Magnetization curves of an Ising model on the lattice of corner-sharing octahedra, with J₁, J₂, J₂′ and J₃

The infinite lattice of corner-sharing octahedra consists of the integer points (x, y, z) with exactly one odd coordinate, with metric R² = x² + y² + z². Each site has a spin σ = ±1, and H = Σ J σᵢσⱼ, counting each pair once, with couplings labelled by symmetry class.

class | R² | example | pairs per site
1 | 2 | (1,0,0) to (0,1,0) | 4
2 | 4 | (0,1,0) to (2,1,0), ends share 2 class-1 neighbours | 2
2′ | 4 | (−1,0,0) to (1,0,0), ends share 4 class-1 neighbours | 1
3 | 6 | (2,1,0) to (0,0,1) | 8

Bound the least energy per site E₀ at each magnetization M from 0 to 1, for (J₁, J₂, J₂′, J₃) = (3, 1, −1, −1), (8, 1, 2, 3), (12, 1, −10, 1), (5, −1, 2, 5) and (8, −3, 3, −3).

With spatial averages M = ⟨σ⟩ and C = ⟨σᵢσⱼ⟩, the energy per site is E = 4J₁C₁ + 2J₂C₂ + J₂′C₂′ + 8J₃C₃. An inequality that holds in every state of a small cluster can be averaged over all the cluster's symmetry images. That makes it a linear constraint on these moments in any configuration, periodic or not. Below, a, b, c, … are the values on a cluster's sites, in order, and brackets give the classes of their pairs. Coexisting domains of two structures attain the chord between their points (M, E). Kanamori's method proves a chord to be E₀ by writing E minus the chord as a sum of nonnegative terms.

For (3, 1, −1, −1), E = 12C₁ + 2C₂ − C₂′ − 8C₃. A search of periodic cells suggests these structures, with moments (M, C₁, C₂, C₂′, C₃):
I: σ = −1 only at (0,1,0), (1,2,0), (0,3,0), (0,0,1), (1,2,2), (0,0,3), with periods (2,0,2), (2,0,−2), (0,4,0) (12-site cell); (0, −1/3, −1/3, 1, 1/3); E = −25/3
II: σ = −1 only where 2x + z ≡ 0 mod 4 (6-site cell); (1/3, −1/3, 1/3, 1, 1/3); E = −7
III: σ = −1 only at (2,1,0), (2,3,0), (0,0,1), (1,2,2), (3,2,2), (0,0,3), with periods (4,0,0), (0,4,0), (0,0,4) (24-site cell); (1/2, 0, 0, 1, 1/2); E = −5
IV: σ = +1 everywhere; (1, 1, 1, 1, 1); E = 5

On the triangle a (2,1,0), b (1,2,0), c (0,0,1) [ab in class 1; ac, bc in 3], ⟨(a+b−c)²⟩ = 3 + 2C₁ − 4C₃ ≥ 1, as the sum is odd, so L₁ = 1 + C₁ − 2C₃ ≥ 0.
On the equilateral triangle a (1,0,0), b (0,1,0), c (0,0,1) [all pairs in class 1], (a+b+c)² ≥ 1 gives L₂ = 1 + 3C₁ ≥ 0.
On the square a (1,0,0), b (0,1,0), c (2,1,0), d (1,2,0) [ab, ac, bd, cd in 1; ad, bc in 2], ⟨(a+b+c+d−1)²⟩ = 5 − 8M + 8C₁ + 4C₂ ≥ 1, so L₃ = 1 − 2M + 2C₁ + C₂ ≥ 0.
Chord I–II is exact, as E − (4M − 25/3) = 4L₁ + (4/3)L₂ + 2L₃ + (1 − C₂′) ≥ 0.
On (1,0,0), (0,1,0) [in class 1], L₄ = ⟨(1−a)(1−b)⟩ = 1 − 2M + C₁ ≥ 0.
Chord II–III is exact, as E − (12M − 11) = 4L₁ + 2L₃ + 4L₄ + (1 − C₂′) ≥ 0.
On (0,1,0), (2,1,0) [in class 2], L₅ = ⟨(1−a)(1−b)⟩ = 1 − 2M + C₂ ≥ 0.
Chord III–IV is exact, as E − (20M − 15) = 4L₁ + 8L₄ + 2L₅ + (1 − C₂′) ≥ 0.

So in a field, with energy E − hM, M = 0 for 0 < h < 4, M = 1/3 for 4 < h < 12, M = 1/2 for 12 < h < 20 and M = 1 for h > 20. A linear program at fixed M also bounds E₀, starting from the range that the one-site moment leaves each term alone (Fréchet's inequalities). The table gives its bound at the M of I, II and III as larger clusters are admitted, and the worst gap there, relative to the 25/3 by which I beats a random arrangement with the same M, which has E = 0.

M | 0 | 1/3 | 1/2 | gap
each term alone (Fréchet) | −23 | −41/3 | −9 | 176%
plus L on ≤ 3 sites | −29/3 | −25/3 | −5 | 16%
plus L on ≤ 4 sites | −25/3 | −7 | −5 | 0

For (8, 1, 2, 3), E = 32C₁ + 2C₂ + 2C₂′ + 24C₃. The candidates are:
V: σ = −1 only at (0,1,0), (0,0,1), (0,0,3), with periods (2,2,0), (2,0,2), (0,2,2) (6-site cell); (0, −1/3, 1/3, 1/3, −1/3); E = −52/3
VI: σ = −1 only where y ≡ 1 mod 2 (3-site cell); (1/3, −1/3, 1, 1, −1/3); E = −44/3
VII: σ = −1 only at (1,0,0), with periods (2,2,0), (2,0,2), (0,2,2) (6-site cell); (2/3, 1/3, 1/3, 1/3, 1/3); E = 20
IV: M = 1, E = 60

On (1,2,0), (0,0,1), (2,1,2) [all pairs in class 3], (a+b+c)² ≥ 1 gives L₆ = 1 + 3C₃ ≥ 0.
On the regular octahedron a (0,0,−1), b (0,−1,0), c (−1,0,0), d (1,0,0), e (0,1,0), f (0,0,1) [ab, ac, ad, ae, bc, bd, bf, ce, cf, de, df, ef in 1; af, be, cd in 2′], ⟨(a+b+c+d+e+f−1)²⟩ = 7 − 12M + 24C₁ + 6C₂′ ≥ 1, so L₇ = 1 − 2M + 4C₁ + C₂′ ≥ 0.
On a (1,0,0), b (0,1,0), c (2,1,0), d (1,2,0), e (0,0,1), f (2,0,1) [ab, ac, ae, af, bd, be, cd, cf in 1; ad, bc, ef in 2; bf, ce, de, df in 3], ⟨(a+b+c+d+e+f−1)²⟩ = 7 − 12M + 16C₁ + 6C₂ + 8C₃ ≥ 1, so L₈ = 3 − 6M + 8C₁ + 3C₂ + 4C₃ ≥ 0.
Chord V–VI is exact, as E − (8M − 52/3) = (56/9)L₂ + (64/9)L₆ + 2L₇ + (2/3)L₈ ≥ 0.
On (2,1,0), (0,0,1) [in class 3], L₉ = ⟨(1−a)(1−b)⟩ = 1 − 2M + C₃ ≥ 0.
On the sites of L₈, ⟨(a+b+c+d+e+f−3)²⟩ = 15 − 36M + 16C₁ + 6C₂ + 8C₃ ≥ 1, so L₁₀ = 7 − 18M + 8C₁ + 3C₂ + 4C₃ ≥ 0.
On the sites of L₇, ⟨(a+b+c+d+e+f−3)²⟩ = 15 − 36M + 24C₁ + 6C₂′ ≥ 1, so L₁₁ = 7 − 18M + 12C₁ + 3C₂′ ≥ 0.
Chord VI–VII is exact, as E − (104M − 148/3) = (56/3)L₄ + (64/3)L₉ + (2/3)L₁₀ + (2/3)L₁₁ ≥ 0.
On (−1,0,0), (1,0,0) [in class 2′], L₁₂ = ⟨(1−a)(1−b)⟩ = 1 − 2M + C₂′ ≥ 0.
Chord VII–IV is exact, as E − (120M − 60) = 32L₄ + 2L₅ + 24L₉ + 2L₁₂ ≥ 0.
So M = 0 for 0 < h < 8, M = 1/3 for 8 < h < 104, M = 2/3 for 104 < h < 120 and M = 1 for h > 120.

For (12, 1, −10, 1), E = 48C₁ + 2C₂ − 10C₂′ + 8C₃. The candidates are:
VIII: σ = −1 only at (1,0,0), (0,0,1), (0,0,3), with periods (2,0,0), (0,2,2), (0,2,−2) (6-site cell); (0, −1/3, 1/3, 1, −1/3); E = −28
VI: M = 1/3, E = −80/3
IX: σ = −1 only where y + z ≡ 0 mod 4 (6-site cell); (2/3, 1/3, 1/3, 1, 1/3); E = 28/3
IV: M = 1, E = 48

Chord VIII–VI is exact, as E − (4M − 28) = (128/9)L₂ + (16/9)L₆ + (2/3)L₈ + 10(1 − C₂′) ≥ 0.
Chord VI–IX is exact, as E − (108M − 188/3) = (128/3)L₄ + (16/3)L₉ + (2/3)L₁₀ + 10(1 − C₂′) ≥ 0.
Chord IX–IV is exact, as E − (116M − 68) = 48L₄ + 2L₅ + 8L₉ + 10(1 − C₂′) ≥ 0.
So M = 0 for 0 < h < 4, M = 1/3 for 4 < h < 108, M = 2/3 for 108 < h < 116 and M = 1 for h > 116.

For (5, −1, 2, 5), E = 20C₁ − 2C₂ + 2C₂′ + 40C₃. The candidates are:
X: σ = −1 only at (0,1,0), (0,0,1), (0,1,2), with periods (2,0,0), (0,2,0), (0,0,4) (6-site cell); (0, −1/3, 1, 1/3, −1/3); E = −64/3
VI: M = 1/3, E = −20
XI: σ = −1 only where z ≡ 1 mod 4 (6-site cell); (2/3, 1/3, 1, 1/3, 1/3); E = 56/3
IV: M = 1, E = 60

Chord X–VI is exact, as E − (4M − 64/3) = 4L₂ + (40/3)L₆ + 2L₇ + 2(1 − C₂) ≥ 0.
Chord VI–XI is exact, as E − (116M − 176/3) = 12L₄ + 40L₉ + (2/3)L₁₁ + 2(1 − C₂) ≥ 0.
Chord XI–IV is exact, as E − (124M − 64) = 20L₄ + 40L₉ + 2L₁₂ + 2(1 − C₂) ≥ 0.
So M = 0 for 0 < h < 4, M = 1/3 for 4 < h < 116, M = 2/3 for 116 < h < 124 and M = 1 for h > 124.

For (8, −3, 3, −3), E = 32C₁ − 6C₂ + 3C₂′ − 24C₃. The candidates are:
XII: σ = −1 only where 2x + z ≡ 0, 3 mod 4 (6-site cell); (0, −1/3, 1/3, 1/3, 1/3); E = −59/3
II: M = 1/3, E = −53/3
IV: M = 1, E = 5

On a (0,0,−1), b (1,0,0), c (0,1,0), d (2,1,0), e (1,2,0), f (0,0,1) [ab, ac, bc, bd, bf, ce, cf, de in 1; be, cd in 2; af in 2′; ad, ae, df, ef in 3], ⟨(a+b+c−d−e+f−1)²⟩ = 7 − 4M + 8C₁ − 4C₂ + 2C₂′ − 8C₃ ≥ 1, so L₁₃ = 3 − 2M + 4C₁ − 2C₂ + C₂′ − 4C₃ ≥ 0.
Chord XII–II is exact, as E − (6M − 59/3) = 6L₁ + (14/3)L₂ + 3L₁₃ ≥ 0.
Chord II–IV is exact, as E − (34M − 29) = 6L₁ + 14L₄ + 3L₁₃ ≥ 0.
So M = 0 for 0 < h < 6, M = 1/3 for 6 < h < 34 and M = 1 for h > 34. At M = 0 the linear program's bound, with Fréchet's inequalities always kept, drops from −59/3 to −26 without L₁, −22 without L₂ and −71/3 without L₁₃. No other single L matters there.

The searches whose results were kept took 0.03 s, with candidate clusters and inequalities already listed.